Testing six moments of two qubits

X, Y, Z are Pauli matrices. Does any state have these means?
  (a) ⟨X₁⟩ = −0.8, ⟨X₂⟩ = 1, ⟨Z₁⟩ = −0.6, ⟨Z₂⟩ = 0, ⟨Z₁X₂⟩ = −0.5, ⟨Z₁Z₂⟩ = 0
  (b) ⟨X₁⟩ = 0.4, ⟨X₂⟩ = 0.4, ⟨Z₁⟩ = 0, ⟨Z₂⟩ = 0.7, ⟨Z₁X₂⟩ = 0.8, ⟨Z₁Z₂⟩ = 0.1
  (c) ⟨X₁⟩ = 0.9, ⟨X₂⟩ = 0.8, ⟨Z₁⟩ = −0.1, ⟨Z₂⟩ = 0, ⟨Z₁X₂⟩ = 0, ⟨Z₁Z₂⟩ = −0.6
  (d) ⟨X₁⟩ = 0.2, ⟨X₂⟩ = 0.2, ⟨Z₁⟩ = 0, ⟨Z₂⟩ = 0, ⟨Z₁X₂⟩ = 0.8, ⟨Z₁Z₂⟩ = −0.6

(a) For A = x₁ + x₂·X₁ + x₃·Z₁ + x₄·Z₁X₂ + x₅·Z₁Z₂ with real x, every state has ⟨A†A⟩ = xᵀMx ≥ 0. Here Mᵢⱼ is the real part of ⟨Oᵢ†Oⱼ⟩, for the operators O in A:
  M₁₁ = 1; M₁₂ = ⟨X₁⟩; M₁₃ = ⟨Z₁⟩; M₁₄ = ⟨Z₁X₂⟩; M₁₅ = ⟨Z₁Z₂⟩
  M₂₂ = 1; M₂₃ = 0; M₂₄ = 0; M₂₅ = 0
  M₃₃ = 1; M₃₄ = ⟨X₂⟩; M₃₅ = ⟨Z₂⟩
  M₄₄ = 1; M₄₅ = 0
  M₅₅ = 1
With the given numbers, M = [[1, −0.8, −0.6, −0.5, 0], [−0.8, 1, 0, 0, 0], [−0.6, 0, 1, 1, 0], [−0.5, 0, 1, 1, 0], [0, 0, 0, 0, 1]]. No principal 2 × 2 minor is negative. Completing squares,
  10xᵀMx = 10x₅² + (2/5)(−4x₁ + 5x₂)² + (5/2)(−x₁ + 2x₃ + 2x₄)² + (1/110)(11x₁ − 10x₃)² − (10/11)x₃².

The squared forms are independent, so a negative coefficient makes xᵀMx negative for some x, and no state has these means. For example, A = 2 + 2X₁ + 3Z₁ − 2Z₁X₂ demands 21 + 8⟨X₁⟩ + 12⟨Z₁⟩ − 8⟨Z₁X₂⟩ − 12⟨X₂⟩ ≥ 0, but 21 + 8·(−0.8) + 12·(−0.6) − 8·(−0.5) − 12 = −0.6.

(b) With the given numbers, M = [[1, 0.4, 0, 0.8, 0.1], [0.4, 1, 0, 0, 0], [0, 0, 1, 0.4, 0.7], [0.8, 0, 0.4, 1, 0], [0.1, 0, 0.7, 0, 1]]. Completing squares,
  10xᵀMx = (2/5)(2x₁ + 5x₂)² + (2/5)(4x₁ + 2x₃ + 5x₄)² + (1/50)(10x₁ − 16x₃ + 5x₅)² + (1/2050)(82x₃ + 215x₅)² − (535/41)x₅².

No state has these means: A = 2 − X₁ + 2Z₁ − 2Z₁X₂ − Z₁Z₂ demands 14 − 4⟨X₁⟩ + 8⟨Z₁⟩ − 8⟨Z₁X₂⟩ − 4⟨Z₁Z₂⟩ − 8⟨X₂⟩ − 4⟨Z₂⟩ ≥ 0, but 14 − 4·0.4 − 8·0.8 − 4·0.1 − 8·0.4 − 4·0.7 = −0.4.

(c) With the given numbers, M = [[1, 0.9, −0.1, 0, −0.6], [0.9, 1, 0, 0, 0], [−0.1, 0, 1, 0.8, 0], [0, 0, 0.8, 1, 0], [−0.6, 0, 0, 0, 1]]. Completing squares,
  10xᵀMx = (2/5)(4x₃ + 5x₄)² + (2/5)(−3x₁ + 5x₅)² + (1/10)(9x₁ + 10x₂)² + (1/90)(−5x₁ + 18x₃)² − (89/45)x₁².

No state has these means: A = 2 − 2X₁ + Z₁Z₂ demands 9 − 8⟨X₁⟩ + 4⟨Z₁Z₂⟩ ≥ 0, but 9 − 8·0.9 + 4·(−0.6) = −0.6.

(d) With the given numbers, M = [[1, 0.2, 0, 0.8, −0.6], [0.2, 1, 0, 0, 0], [0, 0, 1, 0.2, 0], [0.8, 0, 0.2, 1, 0], [−0.6, 0, 0, 0, 1]]. Completing squares,
  5xᵀMx = (1/5)(x₁ + 5x₂)² + (1/5)(5x₃ + x₄)² + (1/5)(−3x₁ + 5x₅)² + (1/3)(3x₁ + 4x₄)² − (8/15)x₄².

No state has these means: A = 4 − X₁ + Z₁ − 3Z₁X₂ + 2Z₁Z₂ demands 31 − 8⟨X₁⟩ + 8⟨Z₁⟩ − 24⟨Z₁X₂⟩ + 16⟨Z₁Z₂⟩ − 6⟨X₂⟩ + 4⟨Z₂⟩ ≥ 0, but 31 − 8·0.2 − 24·0.8 + 16·(−0.6) − 6·0.2 = −0.6.